The third heavy-hole miniband of a Ge/SiGe superlattice with ten layers in 20.9 nm

At zero in-plane momentum, a heavy hole's envelope u(z) has H = −(d/dz) p (d/dz) + V, with p = (38.1/m) meV nm² for a relative mass m. These model layers repeat without end:

layer | material | d (nm) | V (meV) | m
1 | Si0.3Ge0.7 | 2 | 210 | 0.22
2 | Ge | 3 | 0 | 0.2
3 | Si0.3Ge0.7 | 1.2 | 210 | 0.22
4 | Ge | 3.5 | 0 | 0.2
5 | Si0.3Ge0.7 | 0.5 | 210 | 0.22
6 | Ge | 3 | 0 | 0.2
7 | Si0.3Ge0.7 | 0.5 | 210 | 0.22
8 | Ge | 3.5 | 0 | 0.2
9 | Si0.3Ge0.7 | 1.2 | 210 | 0.22
10 | Ge | 2.5 | 0 | 0.2

Enclose miniband 3 for all Bloch vectors, in meV.

All bounds are rounded outwards (lower ones down, upper ones up). Widths, gaps and percentages come from the printed bounds.

A free (Neumann) cut lets u jump, so it can only lower the levels. A hard (Dirichlet) one forces u = 0, and can only raise them. Neither leaves any dependence on the Bloch vector. Cutting all ten interfaces leaves boxes with levels V + p(jπ/d)², from j = 0 if free and j = 1 if hard. Here p ≈ 173.18, 190.5, 173.18, 190.5, 173.18, 190.5, 173.18, 190.5, 173.18, 190.5 and pπ²/d² ≈ 427.3, 208.9, 1187, 153.5, 6837, 208.9, 6837, 153.5, 1187, 300.8. Rounded outwards, the free levels start 0, 0, 0, 0 and the hard ones 154, 154, 209, 209.

Cutting through the middles of layers 1, 3, 5, 7 and 9 leaves five wells.

between layers | lowest free levels ≥ | lowest hard levels ≤
1 and 3 | 53.0 | 97.8, 386.9
3 and 5 | 31.0, 171.3 | 99.6, 398.6
5 and 7 | 26.6, 209.1 | 150.4
7 and 9 | 31.0, 171.3 | 99.6, 398.6
9 and 1 | 63.3 | 124.5

Sorted, these put miniband 3 in [31.0, 99.6] and miniband 4 above 53.0, which doesn't separate them.

Each level is certified by a count. A layer's solution with end values u and w gives ⟨H − E⟩ = a(u² + w²) − 2buw, where q = √(|E − V|/p), a = pq cot qd and b = pq/sin qd (hyperbolic if E < V). Adding these forms gives an exact Schur complement, a cyclic matrix in which neighbouring interfaces couple by −b (the last by +b if u is antiperiodic). So the levels below E number Σ ⌊qd/π⌋, over layers with E > V, plus that matrix's negative pivots (Wittrick–Williams).

By Floquet theory the bottom of miniband 3 is the third periodic level. At E = 67, with p and q unrounded in the later columns:

layer | E − V | q | qd | a | b
1 | −143 | 0.9087 | 1.817 | 165.900 | 52.515
2 | 67 | 0.5930 | 1.779 | −23.885 | 115.473
3 | −143 | 0.9087 | 1.090 | 197.443 | 119.242
4 | 67 | 0.5930 | 2.076 | −62.435 | 129.080
5 | −143 | 0.9087 | 0.454 | 369.875 | 334.728
6 | 67 | 0.5930 | 1.779 | −23.885 | 115.473
7 | −143 | 0.9087 | 0.454 | 369.875 | 334.728
8 | 67 | 0.5930 | 2.076 | −62.435 | 129.080
9 | −143 | 0.9087 | 1.090 | 197.443 | 119.242
10 | 67 | 0.5930 | 1.483 | 9.988 | 113.416

From the interface before layer 1, the diagonal is 175.888, 142.015, 173.558, 135.008, 307.440, 345.990, 345.990, 307.440, 135.008, 207.431 and the corner entry −113.416. These rounded entries have pivots 176, 126, 68.0, −74.0, 532, 136, 248, −145, 250, 0.058, of the same signs as the exact ones, so the count is 0 + 2 = 2 and the bottom is above 67.

The top of miniband 3 is the third antiperiodic level. At E = 73.6:

layer | E − V | q | qd | a | b
1 | −136.4 | 0.8875 | 1.775 | 162.786 | 53.641
2 | 73.6 | 0.6216 | 1.865 | −35.841 | 123.715
3 | −136.4 | 0.8875 | 1.065 | 195.153 | 120.261
4 | 73.6 | 0.6216 | 2.176 | −81.829 | 143.933
5 | −136.4 | 0.8875 | 0.444 | 368.804 | 335.253
6 | 73.6 | 0.6216 | 1.865 | −35.841 | 123.715
7 | −136.4 | 0.8875 | 0.444 | 368.804 | 335.253
8 | 73.6 | 0.6216 | 2.176 | −81.829 | 143.933
9 | −136.4 | 0.8875 | 1.065 | 195.153 | 120.261
10 | 73.6 | 0.6216 | 1.554 | 1.997 | 118.426

From the interface before layer 1, the diagonal is 164.783, 126.945, 159.312, 113.324, 286.975, 332.963, 332.963, 286.975, 113.324, 197.150 and the corner entry 118.426. These rounded entries have pivots 165, 109, 19.5, −628, 320, −18.3, 1169, 191, 4.8, −54.2, of the same signs as the exact ones, so the count is 0 + 3 = 3 and the top is below 73.6.

Bisecting on the same count gives the levels for each choice of cut:

cut at | bottom ≥ | top ≤ | excess over the last row's width | time
every interface | 0 | 209 | 3091% | –
every barrier | 31.0 | 99.6 | 947% | 0.8 s
middle of layer 1 only | 66.3 | 76.9 | 62% | 0.2 s on average
middle of layer 2 only | 66.0 | 83.7 | 170% | –
middle of layer 3 only | 57.2 | 79.5 | 240% | –
middle of layer 4 only | 52.7 | 76.9 | 269% | –
middle of layer 5 only | 64.5 | 83.5 | 190% | –
middle of layer 6 only | 66.07 | 75.95 | 51% | –
middle of layer 7 only | 60.7 | 74.1 | 105% | –
middle of layer 8 only | 52.0 | 83.7 | 384% | –
middle of layer 9 only | 65.06 | 74.50 | 44% | –
middle of layer 10 only | 66.89 | 73.56 | 1.8% | –
no cut | 67.00 | 73.55 | – | 0.2 s

The free cut in layer 3 loses about 9.8 at the bottom. Adding γu² just after it and subtracting γu² just before it changes nothing in the uncut crystal, but makes the bound 64.60 at γ = −74, 66.99 at γ = −150 and 63.39 at γ = −290 meV nm. These γ are chosen from the uncut crystal's edge state, as about half, once and twice its p(du/dz)/u ≈ −147 there.

With no cut, the bottom is also at most 67.01 and the top at least 73.54, so the width lies in [6.53, 6.55]. Miniband 2 ends in [52.01, 52.02], so the gap below lies in [14.98, 15.00]. Miniband 4 starts in [83.62, 83.63], so the gap above lies in [10.07, 10.09].